# A lower bound for every wave function made of electron pairs in fixed orbitals: 6 electrons in 6 orbitals of the molecule O=C1CC(O)=N1

The molecule C₃H₃NO₂ (SMILES O=C1CC(O)=N1, with its heavy atoms numbered from the left). Bond lengths in Å: C3–C4 1.50; C4–O5, C4–N 1.30. We keep 6 electrons in 6 localized RHF/6-31G orbitals, and freeze the other 38. Filled in the mean field: 1 = σ(C3–C4), 2 = σ(C4–O5), 3 = π(C4–N). Empty: 4 = σ*(C4–O5), 5 = π*(C4–N), 6 = σ*(C3–C4). Only h_pp and the Coulomb and exchange integrals are kept, as no others matter below.

H = Σ h_pq E_pq + ½ Σ (pq|rs) (E_pq E_rs − δ_qr E_ps), where E_pq = a†_p↑ a_q↑ + a†_p↓ a_q↓. It is defined by these rounded integrals, in units of 10 millihartree, with h_pq = h_qp and (pq|rs) = (qp|rs) = (rs|pq). Any others are zero.
h11 = −301, h22 = −347, h33 = −233, h44 = −222, h55 = −232, h66 = −202
(11|11) = 70, (11|22) = 40, (11|33) = 35, (11|44) = 44, (11|55) = 44, (11|66) = 63, (22|22) = 86, (22|33) = 32, (22|44) = 74, (22|55) = 46, (22|66) = 40, (33|33) = 49, (33|44) = 35, (33|55) = 46, (33|66) = 34, (44|44) = 71, (44|55) = 48, (44|66) = 44, (55|55) = 52, (55|66) = 43, (66|66) = 62
(12|12) = 1, (13|13) = 1, (14|14) = 2, (15|15) = 3, (16|16) = 15, (23|23) = 1, (24|24) = 18, (25|25) = 2, (26|26) = 1, (34|34) = 1, (35|35) = 13, (36|36) = 1, (45|45) = 3, (46|46) = 3, (56|56) = 2

Proved bounds are rounded outwards, the gaps between them come from the printed numbers, and a number after “at most” is rounded up. Means, estimates and other approximate numbers below are rounded one at a time, so a list of them can miss its exact total in the last digit, and one that shows as zero may just be small.

Let E be the lowest energy of 6 electrons among states in which each of these orbitals is either empty or doubly occupied (seniority zero). They include perfect pairing, the antisymmetrized geminal power and pair coupled cluster in these orbitals, so a lower bound on E limits the expectation value of H in any of those wave functions.

## Pairs as hard-core bosons

Let b_p = a_p↓ a_p↑ and N_p = b_p†b_p, which is 0 or 1. The b of different orbitals commute, and b_p b_p† = 1 − N_p. On these states
H = Σ_p (2 h_pp + (pp|pp)) N_p + Σ_{p<q} (4 (pp|qq) − 2 K_pq) N_p N_q + Σ_{p<q} K_pq (b_p†b_q + b_q†b_p),
with K_pq = (pq|pq). Count departures from the mean-field state Φ by x_i = 1 − N_i for its filled orbitals and x_a = N_a for its empty ones. Then the first two sums are
D = −1135 + 236 x1 + 324 x2 + 153 x3 + 197 x4 + 96 x5 + 172 x6 + 158 x1x2 + 138 x1x3 − 172 x1x4 − 170 x1x5 − 222 x1x6 + 126 x2x3 − 260 x2x4 − 180 x2x5 − 158 x2x6 − 138 x3x4 − 158 x3x5 − 134 x3x6 + 186 x4x5 + 170 x4x6 + 168 x5x6

## A trial state

Moving a pair from i to a raises D by some Δ. If that were the only excitation, it would have the amplitude −t, with t = K/(Δ/2 + √(Δ²/4 + K²)), and would lower the energy by K t. These are the main ones.

| i → a | K | Δ | t | K t |
| --- | --- | --- | --- | --- |
| 1 → 4 | 2 | 261 | 0.008 | 0.02 |
| 1 → 5 | 3 | 162 | 0.019 | 0.06 |
| 1 → 6 | 15 | 186 | 0.080 | 1.20 |
| 2 → 4 | 18 | 261 | 0.069 | 1.24 |
| 2 → 5 | 2 | 240 | 0.008 | 0.02 |
| 2 → 6 | 1 | 338 | 0.003 | 0.00 |
| 3 → 4 | 1 | 212 | 0.0047 | 0.00 |
| 3 → 5 | 13 | 91 | 0.140 | 1.82 |
| 3 → 6 | 1 | 191 | 0.005 | 0.01 |

Tuning the amplitudes numerically for the lowest energy gives
ψ = exp(−0.01 b4†b1 − 0.02 b5†b1 − 0.08 b6†b1 − 0.07 b4†b2 − 0.01 b5†b2 − 0.14 b5†b3) Φ.
Summing exactly over its 14 configurations gives ⟨x⟩ ≈ (0.007, 0.005, 0.019, 0.005, 0.020, 0.006). D has the mean −1130.684 and the hops −8.629, both rounded up, so E ≤ −1139.31.

## A nearly linear bound on D

The squares will need a positive multiple of each x, so first get rid of most of D's products. They are large, but they are nearly those of the square of the total charge. With y_i = −x_i and y_a = x_a, the sum Σ y is zero, so we may subtract (Σ λ_p y_p)(Σ y). That takes λ_p + λ_q from the coefficient of each y_p y_q, and λ_p from that of x_p, as x² = x. If every y_p y_q had the same coefficient, taking each λ to be half of it would remove them all. In general we tune the λ numerically for the best final bound, together with the bounds on the products that remain. That tuning allows the square of any combination of the b, or of the b†, and not only the simpler squares in the next section. Tuning the λ, with general squares and nothing rounded, reaches a lower bound of about −1139.45 (computed, not proved). With
λ = (78, 82, 58, 94, 92, 76),
D = −1135 + 158 x1 + 242 x2 + 95 x3 + 103 x4 + 4 x5 + 96 x6 − 2 x1x2 + 2 x1x3 − 68 x1x6 − 14 x2x3 − 84 x2x4 − 6 x2x5 + 14 x3x4 − 8 x3x5
Keep each positive product k_ia x_i x_a whose filled and empty orbitals are joined by a hop, and drop the other positive products. Bound each negative one by its own x, using x_p (1 − x_q) ≥ 0:
−2 x1x2 ≥ −2 x2, −68 x1x6 ≥ −68 x6, −14 x2x3 ≥ −14 x2, −84 x2x4 ≥ −26 x2 − 58 x4, −6 x2x5 ≥ −6 x2, −8 x3x5 ≥ −8 x3
That leaves
D ≥ −1135 + 158 x1 + 194 x2 + 87 x3 + 45 x4 + 4 x5 + 28 x6 + 14 x3x4

## Squares that vanish to first order

To first order in its amplitudes, a state like ψ is annihilated by B_i = b_i† + Σ_a t_ia b_a† and by B_a = b_a + Σ_i t_ia b_i. Subtract Σ z_p B_p†B_p from H. Subtract the square of b_i†b_a + t_ia too, with the weight k_ia, which uses up a kept product and costs k_ia t_ia². That removes the hop between i and a exactly if t_ia = K_ia/(z_i + z_a + k_ia). The squares of the B also contain z_p x_p + r_p (1 − x_p), where r_p = Σ_q z_q t_pq², which we round up, and the r are what lowers the bound. A hop c between two filled or two empty orbitals becomes a square when |c| (x_p + x_q) is added, so that is taken from the x too. The z should be as large as all this allows. Subtracting μ Σ y trades the filled orbitals' coefficients against the empty ones'. The numerically tuned value μ = −43 leaves room for
z = (113.7, 149.6, 43.2, 83.2, 43.4, 67.1)
B1 = b1† + (2/196.9) b4† + (3/157.1) b5† + (15/180.8) b6†
B2 = b2† + (18/232.8) b4† + (2/193) b5† + (1/216.7) b6†
B3 = b3† + (1/140.4) b4† + (13/86.6) b5† + (1/110.3) b6†
B4 = b4 + (2/196.9) b1 + (18/232.8) b2 + (1/140.4) b3
B5 = b5 + (3/157.1) b1 + (2/193) b2 + (13/86.6) b3
B6 = b6 + (15/180.8) b1 + (1/216.7) b2 + (1/110.3) b3

The squares' cross terms also change the hops between two filled or two empty orbitals, to c = K_pq − Σ_s z_s t_ps t_qs. The table below adds up their unrounded sizes for each orbital, and rounds up. The c are about
0.90 for 1–2, 0.82 for 1–3, 0.88 for 2–3, 2.81 for 4–5, 2.85 for 4–6, 1.75 for 5–6

| orbital | coefficient of x, with μ | z | r | sizes of its leftover hops | what is left |
| --- | --- | --- | --- | --- | --- |
| 1 | 115 | 113.7 | 0.487 | 1.72 | 0.067 |
| 2 | 151 | 149.6 | 0.504 | 1.79 | 0.114 |
| 3 | 44 | 43.2 | 0.988 | 1.71 | 0.078 |
| 4 | 88 | 83.2 | 0.909 | 5.66 | 0.049 |
| 5 | 47 | 43.4 | 1.032 | 4.57 | 0.062 |
| 6 | 71 | 67.1 | 0.79 | 4.61 | 0.08 |

No leftover is negative. The terms k t² add up to at most 0.001. Hence E ≥ −1135 − 0.487 − 0.504 − 0.988 − 0.909 − 1.032 − 0.79 − 0.001 = −1139.711.

The lower bound is at most 0.41 below the upper bound. Evaluating each nonnegative part in ψ shows where that slack lies.

| part | slack |
| --- | --- |
| the squares for the filled orbitals | 0.02 |
| the squares for the empty orbitals | 0.02 |
| the squares for the leftover hops | 0.22 |
| the squares of the b_i†b_a + t | 0.00 |
| the products that were dropped or bounded | 0.12 |
| the leftover terms in x, and rounding | 0.01 |
| rounding of the total and of the rows above | 0.02 |

## Putting the other hops to work

A hop K between two filled or two empty orbitals was paid for by the plain square of b_p + b_q or its adjoint, which doesn't vanish on ψ. Use the square of B_p + B_q instead. It pays for part of the main hops as well, and should win back up to about K Σ_s (t_ps + t_qs)².

| hop | K | estimated gain |
| --- | --- | --- |
| 1–2 | 1 | 0.02 |
| 1–3 | 1 | 0.04 |
| 2–3 | 1 | 0.03 |
| 4–5 | 3 | 0.10 |
| 4–6 | 3 | 0.05 |
| 5–6 | 2 | 0.07 |

Do this for 1–2, 1–3, 2–3, 4–5, 4–6 and 5–6. So subtract Σ Z_pq B_p†B_q, where the matrix Z has z on its diagonal and these K off it, and is positive definite. The amplitudes must now solve Σ_j Z_ij t_ja + Σ_b t_ib Z_ba + k_ia t_ia = K_ia, and r_p = Σ t_pq Z_qs t_sp. With μ = −41, take
z = (117.1, 153.2, 46.6, 86.5, 45.5, 69.4)
B1 = b1† + 0.008 b4† + 0.0164 b5† + 0.0801 b6†
B2 = b2† + 0.0749 b4† + 0.0081 b5† + 0.003 b6†
B3 = b3† + 0.0033 b4† + 0.1407 b5† + 0.0054 b6†
B4 = b4 + 0.008 b1 + 0.0749 b2 + 0.0033 b3
B5 = b5 + 0.0164 b1 + 0.0081 b2 + 0.1407 b3
B6 = b6 + 0.0801 b1 + 0.003 b2 + 0.0054 b3

The squares' cross terms also change the hops between two filled or two empty orbitals, to c = K_pq − Z_pq − Σ t_ps Z_su t_uq. The table below adds up their unrounded sizes for each orbital, and rounds up. The c are about
−0.10 for 1–2, −0.16 for 1–3, −0.11 for 2–3, −0.14 for 4–5, −0.12 for 4–6, −0.21 for 5–6

| orbital | coefficient of x, with μ | z | r | sizes of its leftover hops | what is left |
| --- | --- | --- | --- | --- | --- |
| 1 | 117 | 117.1 | 0.473 | 0.27 | 0.103 |
| 2 | 153 | 153.2 | 0.494 | 0.21 | 0.084 |
| 3 | 46 | 46.6 | 0.91 | 0.28 | 0.03 |
| 4 | 86 | 86.5 | 0.87 | 0.27 | 0.1 |
| 5 | 45 | 45.5 | 0.972 | 0.35 | 0.122 |
| 6 | 69 | 69.4 | 0.756 | 0.33 | 0.026 |

No leftover is negative. Rounding the amplitudes leaves hops between filled and empty orbitals whose sizes add up to at most 0.03. The terms k t² add up to at most 0.001. Hence E ≥ −1135 − 0.473 − 0.494 − 0.91 − 0.87 − 0.972 − 0.756 − 0.03 − 0.001 = −1139.506.

The lower bound is at most 0.20 below the upper bound. Evaluating each nonnegative part in ψ shows where that slack lies.

| part | slack |
| --- | --- |
| the squares for the filled orbitals | 0.01 |
| the squares for the empty orbitals | 0.01 |
| the squares for the leftover hops | 0.02 |
| the squares of the b_i†b_a + t | 0.00 |
| the products that were dropped or bounded | 0.12 |
| the leftover terms in x, and rounding | 0.04 |

## Testing a natural-orbital functional

Piris's functional PNOF7 prescribes the means of x_p x_q and b_p†b_q directly, without a wave function. Pair the orbitals as 1–6, 2–4 and 3–5, and let φ_p = √(⟨x_p⟩(1 − ⟨x_p⟩)). The two orbitals of a pair are excited together, with ⟨b_i†b_a⟩ = −φ_i. Orbitals of different pairs are excited independently, and yet have ⟨b_p†b_q⟩ = −φ_p φ_q. With ⟨x⟩ = 0.008, 0.006 and 0.023 for the pairs, which is near its minimum, and 0 for any other orbital, its energy is about −1139.65. That is below the bound, so no paired state has these means, and some part of the proof must be negative for them.

| part | value for PNOF7 |
| --- | --- |
| the squares for the filled orbitals | −0.13 |
| the squares for the empty orbitals | −0.23 |
| the squares for the leftover hops | 0.04 |
| the squares of the b_i†b_a + t | 0.00 |
| the products that were dropped or bounded | 0.13 |
| the leftover terms in x, and rounding | 0.04 |
| rounding of the total and of the rows above | 0.01 |

## Result

So, rounding outwards, −1139.51 ≤ E ≤ −1139.31 is proved for this Hamiltonian. The window is 0.20 wide (about 2.0 millihartree), against the 4.31 by which the upper bound lies below the mean-field determinant. Diagonalizing in floating point gives E ≈ −1139.33, which isn't part of the proof.

# The same method for 6 electrons in 6 orbitals of the molecule O=C1CC(O)=N1 with its C4–O5 bond stretched to 2.35 Å

The molecule C₃H₃NO₂ (SMILES O=C1CC(O)=N1, with its heavy atoms numbered from the left), with its C4–O5 bond stretched from 1.30 to 2.35 Å. Bond lengths in Å: C3–C4 1.50; C4–N 1.30. We keep 6 electrons in 6 localized RHF/6-31G orbitals, and freeze the other 38. Filled in the mean field: 1 = σ(C3–C4), 2 = σ(C4–O5), 3 = π(C4–N). Empty: 4 = σ*(C4–O5), 5 = π*(C4–N), 6 = σ*(C3–C4). Only h_pp and the Coulomb and exchange integrals are kept, as no others matter below.

H = Σ h_pq E_pq + ½ Σ (pq|rs) (E_pq E_rs − δ_qr E_ps), where E_pq = a†_p↑ a_q↑ + a†_p↓ a_q↓. It is defined by these rounded integrals, in units of 10 millihartree, with h_pq = h_qp and (pq|rs) = (qp|rs) = (rs|pq). Any others are zero.
h11 = −286, h22 = −210, h33 = −224, h44 = −209, h55 = −211, h66 = −185
(11|11) = 68, (11|22) = 32, (11|33) = 36, (11|44) = 38, (11|55) = 44, (11|66) = 61, (22|22) = 50, (22|33) = 26, (22|44) = 49, (22|55) = 31, (22|66) = 30, (33|33) = 48, (33|44) = 32, (33|55) = 48, (33|66) = 34, (44|44) = 52, (44|55) = 39, (44|66) = 36, (55|55) = 53, (55|66) = 40, (66|66) = 61
(12|12) = 2, (13|13) = 2, (14|14) = 3, (15|15) = 4, (16|16) = 15, (23|23) = 1, (24|24) = 19, (25|25) = 1, (26|26) = 2, (34|34) = 1, (35|35) = 14, (36|36) = 1, (45|45) = 2, (46|46) = 2, (56|56) = 2

Let E be the lowest energy of 6 electrons among states in which each of these orbitals is either empty or doubly occupied (seniority zero).

## Pairs as hard-core bosons

On these states
H = Σ_p (2 h_pp + (pp|pp)) N_p + Σ_{p<q} (4 (pp|qq) − 2 K_pq) N_p N_q + Σ_{p<q} K_pq (b_p†b_q + b_q†b_p),
with K_pq = (pq|pq). Count departures from the mean-field state Φ by x_i = 1 − N_i for its filled orbitals and x_a = N_a for its empty ones. Then the first two sums are
D = −908 + 240 x1 + 144 x2 + 158 x3 + 64 x4 + 85 x5 + 155 x6 + 124 x1x2 + 140 x1x3 − 146 x1x4 − 168 x1x5 − 214 x1x6 + 102 x2x3 − 158 x2x4 − 122 x2x5 − 116 x2x6 − 126 x3x4 − 164 x3x5 − 134 x3x6 + 152 x4x5 + 140 x4x6 + 156 x5x6

## A trial state

| i → a | K | Δ | t | K t |
| --- | --- | --- | --- | --- |
| 1 → 4 | 3 | 158 | 0.019 | 0.06 |
| 1 → 5 | 4 | 157 | 0.025 | 0.10 |
| 1 → 6 | 15 | 181 | 0.082 | 1.23 |
| 2 → 4 | 19 | 50 | 0.337 | 6.40 |
| 2 → 5 | 1 | 107 | 0.009 | 0.01 |
| 2 → 6 | 2 | 183 | 0.011 | 0.02 |
| 3 → 4 | 1 | 96 | 0.010 | 0.01 |
| 3 → 5 | 14 | 79 | 0.172 | 2.41 |
| 3 → 6 | 1 | 179 | 0.006 | 0.01 |

Tuning the amplitudes numerically for the lowest energy gives
ψ = exp(−0.01 b4†b1 − 0.02 b5†b1 − 0.08 b6†b1 − 0.33 b4†b2 − 0.01 b6†b2 − 0.17 b5†b3) Φ.
Summing exactly over its 15 configurations gives ⟨x⟩ ≈ (0.007, 0.098, 0.028, 0.098, 0.028, 0.006). D has the mean −899.61 and the hops −18.51, both rounded up, so E ≤ −918.12.

## A nearly linear bound on D

With y_i = −x_i and y_a = x_a, the sum Σ y is zero, so we may subtract (Σ λ_p y_p)(Σ y). Tuning the λ, with general squares and nothing rounded, reaches a lower bound of about −918.22 (computed, not proved). With
λ = (81, 43, 59, 67, 85, 73),
D = −908 + 159 x1 + 101 x2 + 99 x3 − 3 x4 + 82 x6 + 2 x1x4 − 2 x1x5 − 60 x1x6 − 48 x2x4 + 6 x2x5 − 20 x3x5 − 2 x3x6 − 2 x5x6
Keep each positive product k_ia x_i x_a whose filled and empty orbitals are joined by a hop, and drop the other positive products. Bound each negative one by its own x, using x_p (1 − x_q) ≥ 0:
−2 x1x5 ≥ −2 x1, −60 x1x6 ≥ −60 x6, −48 x2x4 ≥ −48 x2, −20 x3x5 ≥ −20 x3, −2 x3x6 ≥ −2 x6, −2 x5x6 ≥ −2 x6
That leaves
D ≥ −908 + 157 x1 + 53 x2 + 79 x3 − 3 x4 + 18 x6 + 2 x1x4 + 6 x2x5

## Squares that vanish to first order

Subtract Σ z_p B_p†B_p from H. Subtract the square of b_i†b_a + t_ia too, with the weight k_ia, which uses up a kept product and costs k_ia t_ia². That removes the hop between i and a exactly if t_ia = K_ia/(z_i + z_a + k_ia). The numerically tuned value μ = −28 leaves room for
z = (125.8, 26, 49.2, 25.4, 26.4, 43.8)
B1 = b1† + (3/153.2) b4† + (4/152.2) b5† + (15/169.6) b6†
B2 = b2† + (19/51.4) b4† + (1/58.4) b5† + (2/69.8) b6†
B3 = b3† + (1/74.6) b4† + (14/75.6) b5† + (1/93) b6†
B4 = b4 + (3/153.2) b1 + (19/51.4) b2 + (1/74.6) b3
B5 = b5 + (4/152.2) b1 + (1/58.4) b2 + (14/75.6) b3
B6 = b6 + (15/169.6) b1 + (2/69.8) b2 + (1/93) b3

The squares' cross terms also change the hops between two filled or two empty orbitals, to c = K_pq − Σ_s z_s t_ps t_qs. The table below adds up their unrounded sizes for each orbital, and rounds up. The c are about
1.69 for 1–2, 1.82 for 1–3, 0.78 for 2–3, 1.65 for 4–5, 1.50 for 4–6, 1.60 for 5–6

| orbital | coefficient of x, with μ | z | r | sizes of its leftover hops | what is left |
| --- | --- | --- | --- | --- | --- |
| 1 | 129 | 125.8 | 0.371 | 3.52 | 0.051 |
| 2 | 25 | 26 | 3.515 | 2.48 | 0.035 |
| 3 | 51 | 49.2 | 0.915 | 2.61 | 0.105 |
| 4 | 25 | 25.4 | 3.61 | 3.15 | 0.06 |
| 5 | 28 | 26.4 | 1.782 | 3.25 | 0.132 |
| 6 | 46 | 43.8 | 1.012 | 3.1 | 0.112 |

No leftover is negative. The terms k t² add up to at most 0.003. Hence E ≥ −908 − 0.371 − 3.515 − 0.915 − 3.61 − 1.782 − 1.012 − 0.003 = −919.208.

The lower bound is at most 1.09 below the upper bound.

| part | slack |
| --- | --- |
| the squares for the filled orbitals | 0.11 |
| the squares for the empty orbitals | 0.08 |
| the squares for the leftover hops | 0.80 |
| the squares of the b_i†b_a + t | 0.02 |
| the products that were dropped or bounded | 0.05 |
| the leftover terms in x, and rounding | 0.02 |
| rounding of the total and of the rows above | 0.01 |

## Putting the other hops to work

A hop K between two filled or two empty orbitals was paid for by the plain square of b_p + b_q or its adjoint, which doesn't vanish on ψ. Use the square of B_p + B_q instead.

| hop | K | estimated gain |
| --- | --- | --- |
| 1–2 | 2 | 0.33 |
| 1–3 | 2 | 0.11 |
| 2–3 | 1 | 0.19 |
| 4–5 | 2 | 0.38 |
| 4–6 | 2 | 0.34 |
| 5–6 | 2 | 0.11 |

Do this for 1–2, 1–3, 2–3, 4–5, 4–6 and 5–6. So subtract Σ Z_pq B_p†B_q, where the matrix Z has z on its diagonal and these K off it, and is positive definite. The amplitudes must now solve Σ_j Z_ij t_ja + Σ_b t_ib Z_ba + k_ia t_ia = K_ia, and r_p = Σ t_pq Z_qs t_sp. With μ = −28, take
z = (128.9, 27.7, 51.5, 27.7, 29.1, 46.2)
B1 = b1† + 0.0132 b4† + 0.0219 b5† + 0.085 b6†
B2 = b2† + 0.3418 b4† + 0.0011 b5† + 0.0154 b6†
B3 = b3† + 0.0035 b4† + 0.1729 b5† + 0.0047 b6†
B4 = b4 + 0.0132 b1 + 0.3418 b2 + 0.0035 b3
B5 = b5 + 0.0219 b1 + 0.0011 b2 + 0.1729 b3
B6 = b6 + 0.085 b1 + 0.0154 b2 + 0.0047 b3

The squares' cross terms also change the hops between two filled or two empty orbitals, to c = K_pq − Z_pq − Σ t_ps Z_su t_uq. The table below adds up their unrounded sizes for each orbital, and rounds up. The c are about
−0.26 for 1–2, −0.16 for 1–3, −0.17 for 2–3, −0.16 for 4–5, −0.35 for 4–6, −0.32 for 5–6

| orbital | coefficient of x, with μ | z | r | sizes of its leftover hops | what is left |
| --- | --- | --- | --- | --- | --- |
| 1 | 129 | 128.9 | 0.366 | 0.43 | 0.036 |
| 2 | 25 | 27.7 | 3.27 | 0.43 | 0.14 |
| 3 | 51 | 51.5 | 0.878 | 0.34 | 0.038 |
| 4 | 25 | 27.7 | 3.28 | 0.51 | 0.07 |
| 5 | 28 | 29.1 | 1.618 | 0.48 | 0.038 |
| 6 | 46 | 46.2 | 0.946 | 0.67 | 0.076 |

No leftover is negative. Rounding the amplitudes leaves hops between filled and empty orbitals whose sizes add up to at most 0.022. The terms k t² add up to at most 0.001. Hence E ≥ −908 − 0.366 − 3.27 − 0.878 − 3.28 − 1.618 − 0.946 − 0.022 − 0.001 = −918.381.

The lower bound is at most 0.27 below the upper bound.

| part | slack |
| --- | --- |
| the squares for the filled orbitals | 0.02 |
| the squares for the empty orbitals | 0.01 |
| the squares for the leftover hops | 0.12 |
| the squares of the b_i†b_a + t | 0.02 |
| the products that were dropped or bounded | 0.05 |
| the leftover terms in x, and rounding | 0.05 |

## Testing a natural-orbital functional

Piris's functional PNOF7 prescribes the means of x_p x_q and b_p†b_q directly, without a wave function. Pair the orbitals as 1–6, 2–4 and 3–5, and let φ_p = √(⟨x_p⟩(1 − ⟨x_p⟩)). With ⟨x⟩ = 0.011, 0.116 and 0.038 for the pairs, which is near its minimum, and 0 for any other orbital, its energy is about −919.40. That is below the bound, so no paired state has these means, and some part of the proof must be negative for them.

| part | value for PNOF7 |
| --- | --- |
| the squares for the filled orbitals | −0.65 |
| the squares for the empty orbitals | −0.76 |
| the squares for the leftover hops | 0.25 |
| the squares of the b_i†b_a + t | 0.03 |
| the products that were dropped or bounded | 0.06 |
| the leftover terms in x, and rounding | 0.05 |

## Result

So, rounding outwards, −918.39 ≤ E ≤ −918.12 is proved for this Hamiltonian. The window is 0.27 wide (about 2.7 millihartree), against the 10.12 by which the upper bound lies below the mean-field determinant. Diagonalizing in floating point gives E ≈ −918.14, which isn't part of the proof.

# The same method for 6 electrons in 6 orbitals of the molecule O=C1CC(O)=N1 with its C4–O5 bond stretched to 2.80 Å

The molecule C₃H₃NO₂ (SMILES O=C1CC(O)=N1, with its heavy atoms numbered from the left), with its C4–O5 bond stretched from 1.30 to 2.80 Å. Bond lengths in Å: C3–C4 1.50; C4–N 1.30. We keep 6 electrons in 6 localized RHF/6-31G orbitals, and freeze the other 38. Filled in the mean field: 1 = σ(C3–C4), 2 = σ(C4–O5), 3 = π(C4–N). Empty: 4 = σ*(C4–O5), 5 = π*(C4–N), 6 = σ*(C3–C4). Only h_pp and the Coulomb and exchange integrals are kept, as no others matter below.

H = Σ h_pq E_pq + ½ Σ (pq|rs) (E_pq E_rs − δ_qr E_ps), where E_pq = a†_p↑ a_q↑ + a†_p↓ a_q↓. It is defined by these rounded integrals, in units of 10 millihartree, with h_pq = h_qp and (pq|rs) = (qp|rs) = (rs|pq). Any others are zero.
h11 = −282, h22 = −192, h33 = −221, h44 = −200, h55 = −208, h66 = −181
(11|11) = 67, (11|22) = 31, (11|33) = 36, (11|44) = 37, (11|55) = 44, (11|66) = 60, (22|22) = 45, (22|33) = 25, (22|44) = 44, (22|55) = 29, (22|66) = 29, (33|33) = 48, (33|44) = 31, (33|55) = 48, (33|66) = 34, (44|44) = 48, (44|55) = 37, (44|66) = 34, (55|55) = 53, (55|66) = 40, (66|66) = 60
(12|12) = 3, (13|13) = 2, (14|14) = 3, (15|15) = 4, (16|16) = 14, (23|23) = 1, (24|24) = 20, (25|25) = 1, (26|26) = 3, (34|34) = 1, (35|35) = 14, (36|36) = 1, (45|45) = 2, (46|46) = 3, (56|56) = 2

Let E be the lowest energy of 6 electrons among states in which each of these orbitals is either empty or doubly occupied (seniority zero).

## Pairs as hard-core bosons

On these states
H = Σ_p (2 h_pp + (pp|pp)) N_p + Σ_{p<q} (4 (pp|qq) − 2 K_pq) N_p N_q + Σ_{p<q} K_pq (b_p†b_q + b_q†b_p),
with K_pq = (pq|pq). Count departures from the mean-field state Φ by x_i = 1 − N_i for its filled orbitals and x_a = N_a for its empty ones. Then the first two sums are
D = −874 + 239 x1 + 123 x2 + 156 x3 + 48 x4 + 83 x5 + 154 x6 + 118 x1x2 + 140 x1x3 − 142 x1x4 − 168 x1x5 − 212 x1x6 + 98 x2x3 − 136 x2x4 − 114 x2x5 − 110 x2x6 − 122 x3x4 − 164 x3x5 − 134 x3x6 + 144 x4x5 + 130 x4x6 + 156 x5x6

## A trial state

| i → a | K | Δ | t | K t |
| --- | --- | --- | --- | --- |
| 1 → 4 | 3 | 145 | 0.021 | 0.06 |
| 1 → 5 | 4 | 154 | 0.026 | 0.10 |
| 1 → 6 | 14 | 181 | 0.077 | 1.08 |
| 2 → 4 | 20 | 35 | 0.454 | 9.08 |
| 2 → 5 | 1 | 92 | 0.011 | 0.01 |
| 2 → 6 | 3 | 167 | 0.018 | 0.05 |
| 3 → 4 | 1 | 82 | 0.012 | 0.01 |
| 3 → 5 | 14 | 75 | 0.181 | 2.53 |
| 3 → 6 | 1 | 176 | 0.006 | 0.01 |

Tuning the amplitudes numerically for the lowest energy gives
ψ = exp(−0.01 b4†b1 − 0.02 b5†b1 − 0.08 b6†b1 − 0.45 b4†b2 − 0.01 b6†b2 − 0.18 b5†b3) Φ.
Summing exactly over its 15 configurations gives ⟨x⟩ ≈ (0.007, 0.168, 0.031, 0.168, 0.032, 0.006). D has the mean −864.49 and the hops −22.25, both rounded up, so E ≤ −886.74.

## A nearly linear bound on D

With y_i = −x_i and y_a = x_a, the sum Σ y is zero, so we may subtract (Σ λ_p y_p)(Σ y). Tuning the λ, with general squares and nothing rounded, reaches a lower bound of about −886.87 (computed, not proved). With
λ = (81, 37, 61, 61, 83, 73),
D = −874 + 158 x1 + 86 x2 + 95 x3 − 13 x4 + 81 x6 − 2 x1x3 − 4 x1x5 − 58 x1x6 − 38 x2x4 + 6 x2x5 − 20 x3x5 − 4 x4x6
Keep each positive product k_ia x_i x_a whose filled and empty orbitals are joined by a hop, and drop the other positive products. Bound each negative one by its own x, using x_p (1 − x_q) ≥ 0:
−2 x1x3 ≥ −2 x1, −4 x1x5 ≥ −4 x1, −58 x1x6 ≥ −58 x6, −38 x2x4 ≥ −14 x2 − 24 x4, −20 x3x5 ≥ −20 x3, −4 x4x6 ≥ −4 x6
That leaves
D ≥ −874 + 152 x1 + 72 x2 + 75 x3 − 37 x4 + 19 x6 + 6 x2x5

## Squares that vanish to first order

Subtract Σ z_p B_p†B_p from H. Subtract the square of b_i†b_a + t_ia too, with the weight k_ia, which uses up a kept product and costs k_ia t_ia². That removes the hop between i and a exactly if t_ia = K_ia/(z_i + z_a + k_ia). The numerically tuned value μ = −55 leaves room for
z = (93.3, 19.1, 19.7, 19.1, 52.3, 70.4)
B1 = b1† + (3/112.4) b4† + (4/145.6) b5† + (14/163.7) b6†
B2 = b2† + (20/38.2) b4† + (1/77.4) b5† + (3/89.5) b6†
B3 = b3† + (1/38.8) b4† + (14/72) b5† + (1/90.1) b6†
B4 = b4 + (3/112.4) b1 + (20/38.2) b2 + (1/38.8) b3
B5 = b5 + (4/145.6) b1 + (1/77.4) b2 + (14/72) b3
B6 = b6 + (14/163.7) b1 + (3/89.5) b2 + (1/90.1) b3

The squares' cross terms also change the hops between two filled or two empty orbitals, to c = K_pq − Σ_s z_s t_ps t_qs. The table below adds up their unrounded sizes for each orbital, and rounds up. The c are about
2.51 for 1–2, 1.64 for 1–3, 0.58 for 2–3, 1.70 for 4–5, 2.45 for 4–6, 1.73 for 5–6

| orbital | coefficient of x, with μ | z | r | sizes of its leftover hops | what is left |
| --- | --- | --- | --- | --- | --- |
| 1 | 97 | 93.3 | 0.568 | 4.16 | 0.108 |
| 2 | 17 | 19.1 | 5.324 | 3.1 | 0.124 |
| 3 | 20 | 19.7 | 1.999 | 2.23 | 0.069 |
| 4 | 18 | 19.1 | 5.316 | 4.15 | 0.066 |
| 5 | 55 | 52.3 | 0.819 | 3.44 | 0.079 |
| 6 | 74 | 70.4 | 0.707 | 4.18 | 0.127 |

No leftover is negative. The terms k t² add up to at most 0.002. Hence E ≥ −874 − 0.568 − 5.324 − 1.999 − 5.316 − 0.819 − 0.707 − 0.002 = −888.735.

The lower bound is at most 2.00 below the upper bound.

| part | slack |
| --- | --- |
| the squares for the filled orbitals | 0.15 |
| the squares for the empty orbitals | 0.18 |
| the squares for the leftover hops | 1.52 |
| the squares of the b_i†b_a + t | 0.03 |
| the products that were dropped or bounded | 0.07 |
| the leftover terms in x, and rounding | 0.04 |
| rounding of the total and of the rows above | 0.01 |

## Putting the other hops to work

A hop K between two filled or two empty orbitals was paid for by the plain square of b_p + b_q or its adjoint, which doesn't vanish on ψ. Use the square of B_p + B_q instead.

| hop | K | estimated gain |
| --- | --- | --- |
| 1–2 | 3 | 0.96 |
| 1–3 | 2 | 0.12 |
| 2–3 | 1 | 0.35 |
| 4–5 | 2 | 0.68 |
| 4–6 | 3 | 0.97 |
| 5–6 | 2 | 0.11 |

Do this for 1–2, 1–3, 2–3, 4–5, 4–6 and 5–6. So subtract Σ Z_pq B_p†B_q, where the matrix Z has z on its diagonal and these K off it, and is positive definite. The amplitudes must now solve Σ_j Z_ij t_ja + Σ_b t_ib Z_ba + k_ia t_ia = K_ia, and r_p = Σ t_pq Z_qs t_sp. With μ = −55, take
z = (96.8, 21.1, 21.3, 22, 55.3, 74)
B1 = b1† + 0.0111 b4† + 0.0227 b5† + 0.0812 b6†
B2 = b2† + 0.4623 b4† − 0.0025 b5† + 0.0144 b6†
B3 = b3† + 0.0032 b4† + 0.182 b5† + 0.0047 b6†
B4 = b4 + 0.0111 b1 + 0.4623 b2 + 0.0032 b3
B5 = b5 + 0.0227 b1 − 0.0025 b2 + 0.182 b3
B6 = b6 + 0.0812 b1 + 0.0144 b2 + 0.0047 b3

The squares' cross terms also change the hops between two filled or two empty orbitals, to c = K_pq − Z_pq − Σ t_ps Z_su t_uq. The table below adds up their unrounded sizes for each orbital, and rounds up. The c are about
−0.33 for 1–2, −0.29 for 1–3, −0.19 for 2–3, −0.13 for 4–5, −0.34 for 4–6, −0.23 for 5–6

| orbital | coefficient of x, with μ | z | r | sizes of its leftover hops | what is left |
| --- | --- | --- | --- | --- | --- |
| 1 | 97 | 96.8 | 0.533 | 0.63 | 0.103 |
| 2 | 17 | 21.1 | 4.753 | 0.53 | 0.123 |
| 3 | 20 | 21.3 | 1.84 | 0.49 | 0.05 |
| 4 | 18 | 22 | 4.556 | 0.48 | 0.076 |
| 5 | 55 | 55.3 | 0.771 | 0.37 | 0.101 |
| 6 | 74 | 74 | 0.652 | 0.58 | 0.072 |

No leftover is negative. Rounding the amplitudes leaves hops between filled and empty orbitals whose sizes add up to at most 0.014. The terms k t² add up to at most 0.001. Hence E ≥ −874 − 0.533 − 4.753 − 1.84 − 4.556 − 0.771 − 0.652 − 0.014 − 0.001 = −887.12.

The lower bound is at most 0.38 below the upper bound.

| part | slack |
| --- | --- |
| the squares for the filled orbitals | 0.01 |
| the squares for the empty orbitals | 0.01 |
| the squares for the leftover hops | 0.19 |
| the squares of the b_i†b_a + t | 0.03 |
| the products that were dropped or bounded | 0.07 |
| the leftover terms in x, and rounding | 0.06 |
| rounding of the total and of the rows above | 0.01 |

## Testing a natural-orbital functional

Piris's functional PNOF7 prescribes the means of x_p x_q and b_p†b_q directly, without a wave function. Pair the orbitals as 1–6, 2–4 and 3–5, and let φ_p = √(⟨x_p⟩(1 − ⟨x_p⟩)). With ⟨x⟩ = 0.013, 0.191 and 0.043 for the pairs, which is near its minimum, and 0 for any other orbital, its energy is about −888.56. That is below the bound, so no paired state has these means, and some part of the proof must be negative for them.

| part | value for PNOF7 |
| --- | --- |
| the squares for the filled orbitals | −0.91 |
| the squares for the empty orbitals | −1.14 |
| the squares for the leftover hops | 0.38 |
| the squares of the b_i†b_a + t | 0.05 |
| the products that were dropped or bounded | 0.12 |
| the leftover terms in x, and rounding | 0.07 |
| rounding of the total and of the rows above | −0.01 |

## Result

So −887.12 ≤ E ≤ −886.74 is proved for this Hamiltonian. The window is 0.38 wide (about 3.8 millihartree), against the 12.74 by which the upper bound lies below the mean-field determinant. Diagonalizing in floating point gives E ≈ −886.75, which isn't part of the proof.